When does the tail 1/r¹⁰ outside a hard core first bind in the s wave? Pointwise and averaged bounds

Take H = −∇² − g v(r) (ħ = 1, mass ½) in the continuum in three dimensions, with v(r) = 1/r¹⁰ outside a hard core at r = 1, where the wavefunction vanishes. Bound states with ℓ = 0 appear at g = g₁, g₂, …. Write the radial function at zero energy as f/r, and bound g₁ by iterating from f₀ = 1 − 1/r. Compare the start 1 − 1/r⁴, and the case of ℓ = 1.

Bounds are rounded outwards (lower ones down, upper ones up), and Temple's parameter ρ is rounded down. Errors and gaps come from the printed numbers.

Let h = Gf be the bounded solution of −h″ = v f with h(1) = 0. G has a positive kernel and eigenvalues 1/gⱼ, so g₁ lies between the extremes of f/Gf for any positive f (Collatz–Wielandt). Put fₙ₊₁ = Gfₙ.

v f₀ = 1/r¹⁰ − 1/r¹¹
f₁ = 1/360 − 1/(72r⁸) + 1/(90r⁹)
f₀/f₁ has an interior minimum just above 88 at r ≈ 1.04, and has its maximum 1/(1/360) = 360 at r = ∞.
v f₁ = 1/(360r¹⁰) − 1/(72r¹⁸) + 1/(90r¹⁹)
f₂ = 7/293760 − 1/(25920r⁸) + 1/(19584r¹⁶) − 1/(27540r¹⁷)
f₁/f₂ has its minimum, from the slopes, (1/90)/(1/9180) = 102 at r = 1, and has its maximum (1/360)/(7/293760) = 816/7 ≈ 116.57 at r = ∞. Indeed f₁ − 102f₂ = (1 − z)³(3 + 9z + 18z² + 30z³ + 45z⁴ + 63z⁵ + 84z⁶ + 108z⁷ + 49z⁸ + 3z⁹ − 30z¹⁰ − 50z¹¹ − 57z¹² − 51z¹³ − 32z¹⁴)/8640 ≥ 0, with z = 1/r. Then f₃ and f₄ are found in the same way, but not written out.

G is symmetric, so aᵢ₊ⱼ = ∫₁^∞ v fᵢ fⱼ dr depends only on i + j, and each aₖ/aₖ₊₁ is a Rayleigh quotient above g₁.
a₀ = 1/9 − 1/5 + 1/11 = 1/495 ≈ 0.002020202
a₁ = 1/3240 − 1/3600 − 1/1224 + 1/720 − 1/1710 = 47/2616300 ≈ 0.00001796430, a₀/a₁ = 58140/517 ≈ 112.4565
a₂ = 7/2643840 − 7/2937600 − 1/440640 + 1/466560 + 1/489600 − 77/22913280 + 1/743580 = 2/12083175 ≈ 1.655194×10⁻⁷, a₁/a₂ = 16497/152 ≈ 108.5329
a₃ = 647/421783362000 ≈ 1.533963×10⁻⁹, a₂/a₃ = 209440/1941 ≈ 107.9031
a₄ ≈ 1.423180×10⁻¹¹, a₃/a₄ = 51329745/476227 ≈ 107.7842

Temple's inequality needs a number ρ ≤ g₂. Here Tr G = ∫₁^∞ r v (1 − 1/r) dr = 1/72 ≈ 0.013889, so g₁ ≤ a₁/a₂ ≤ 108.6 gives g₂ ≥ 1/(1/72 − 1/108.6) ≥ 213. With ρ = 213, g₁ ≥ (ρaₖ₊₁ − aₖ)/(ρaₖ₊₂ − aₖ₊₁) if the numerator is positive, and k = 0 gives about 0.00180619/0.0000172913. The row for fₙ gives the extremes of fₙ₋₁/fₙ, and then Temple's lower and Rayleigh's upper bound from the unrounded moments up to a₂ₙ, each pair with its relative gap.

iterate | least ratio | greatest | gap/g₁ | Temple | Rayleigh | gap/g₁
f₁ | 88 | 360 | 252% | 104.4 | 108.54 | 3.8%
f₂ | 102.0 | 116.6 | 14% | 107.662 | 107.785 | 0.11%
f₃ | 106.3 | 109.2 | 2.7% | 107.7507 | 107.7557 | 0.0046%
f₄ | 107.44 | 108.02 | 0.54% | 107.75425 | 107.754463 | 0.00020%

A validated node count gives 107.7544092 < g₁ < 107.7544093, and g₂ ≈ 522.5. Measured from the middle of that interval, the last step divided the least ratio's error by 4.6 and Rayleigh's by 24. Knowing g₂ ≥ 522 would raise Temple's bound at f₂ to 107.7532, and cut its error from 0.086% to 0.0011%.

Starting instead from f₀ = 1 − 1/r⁴:
v f₀ = 1/r¹⁰ − 1/r¹⁴
f₁ = 7/936 − 1/(72r⁸) + 1/(156r¹²)
f₀/f₁ has an interior minimum just above 103.5 at r ≈ 1.1, and has its maximum 1/(7/936) = 936/7 ≈ 133.71 at r = ∞.
v f₁ = 7/(936r¹⁰) − 1/(72r¹⁸) + 1/(156r²²)
f₂ = 5459/80196480 − 7/(67392r⁸) + 1/(19584r¹⁶) − 1/(65520r²⁰)
f₁/f₂ has an interior minimum just above 106.87 at r ≈ 1.08, and has its maximum (7/936)/(5459/80196480) = 599760/5459 ≈ 109.87 at r = ∞.
a₀ = 1/9 − 2/13 + 1/17 = 32/1989 ≈ 0.01608849
a₁ = 7/8424 − 7/12168 − 1/1224 + 19/19656 − 1/3900 = 6064/40724775 ≈ 0.0001489020, a₀/a₁ = 40950/379 ≈ 108.0475
a₂ = 23072/16702975575 ≈ 1.381311×10⁻⁶, a₁/a₂ = 1088109/10094 ≈ 107.7976
So a₁/a₂ gives g₁ ≤ 107.798, an error of 0.040% instead of 0.73%, and f₁/f₂ lies between 106.87 and 109.9, a gap of 2.8% instead of 14%.

For ℓ = 1, the radial function is f/r², −h″ + 2h′/r = v f with h(1) = 0, and aᵢ₊ⱼ = ∫₁^∞ v fᵢ fⱼ dr/r². From f₀ = 1 − 1/r:
v f₀ = 1/r¹⁰ − 1/r¹¹
f₁ = 5/2376 − 1/(88r⁸) + 1/(108r⁹)
f₀/f₁ has an interior minimum just above 124 at r ≈ 1.08, and has its maximum 1/(5/2376) = 2376/5 = 475.2 at r = ∞.
v f₁ = 5/(2376r¹⁰) − 1/(88r¹⁸) + 1/(108r¹⁹)
f₂ = 1033/75039360 − 5/(209088r⁸) + 1/(26752r¹⁶) − 1/(36720r¹⁷)
f₁/f₂ has its minimum, from the slopes, (1/132)/(31/551760) = 4180/31 ≈ 134.84 at r = 1, and has its maximum (5/2376)/(1033/75039360) = 1421200/9297 ≈ 152.87 at r = ∞.
a₀ = 1/11 − 1/6 + 1/13 = 1/858 ≈ 0.001165501
a₁ = 5/26136 − 5/28512 − 1/1672 + 49/47520 − 1/2268 = 281/34760880 ≈ 8.083800×10⁻⁶, a₀/a₁ = 526680/3653 ≈ 144.1774
a₂ = 127/2217744144 ≈ 5.726540×10⁻⁸, a₁/a₂ = 89639/635 ≈ 141.1638
a₃ ≈ 4.072643×10⁻¹⁰, a₂/a₃ ≈ 140.6099
a₄ ≈ 2.898854×10⁻¹², a₃/a₄ ≈ 140.4915
Tr G = 1/88 ≈ 0.011364 and g₁ ≤ a₁/a₂ ≤ 141.2 allow ρ = 233. Temple's quotient at f₂ is about (3.76272×10⁻⁸)/(2.68169×10⁻¹⁰), so the moments give 140.31 ≤ g₁ ≤ 140.492, while f₁/f₂ lies between 134.8 and 153. These gaps are 0.13% and 13% of the node count's g₁ ≈ 140.46.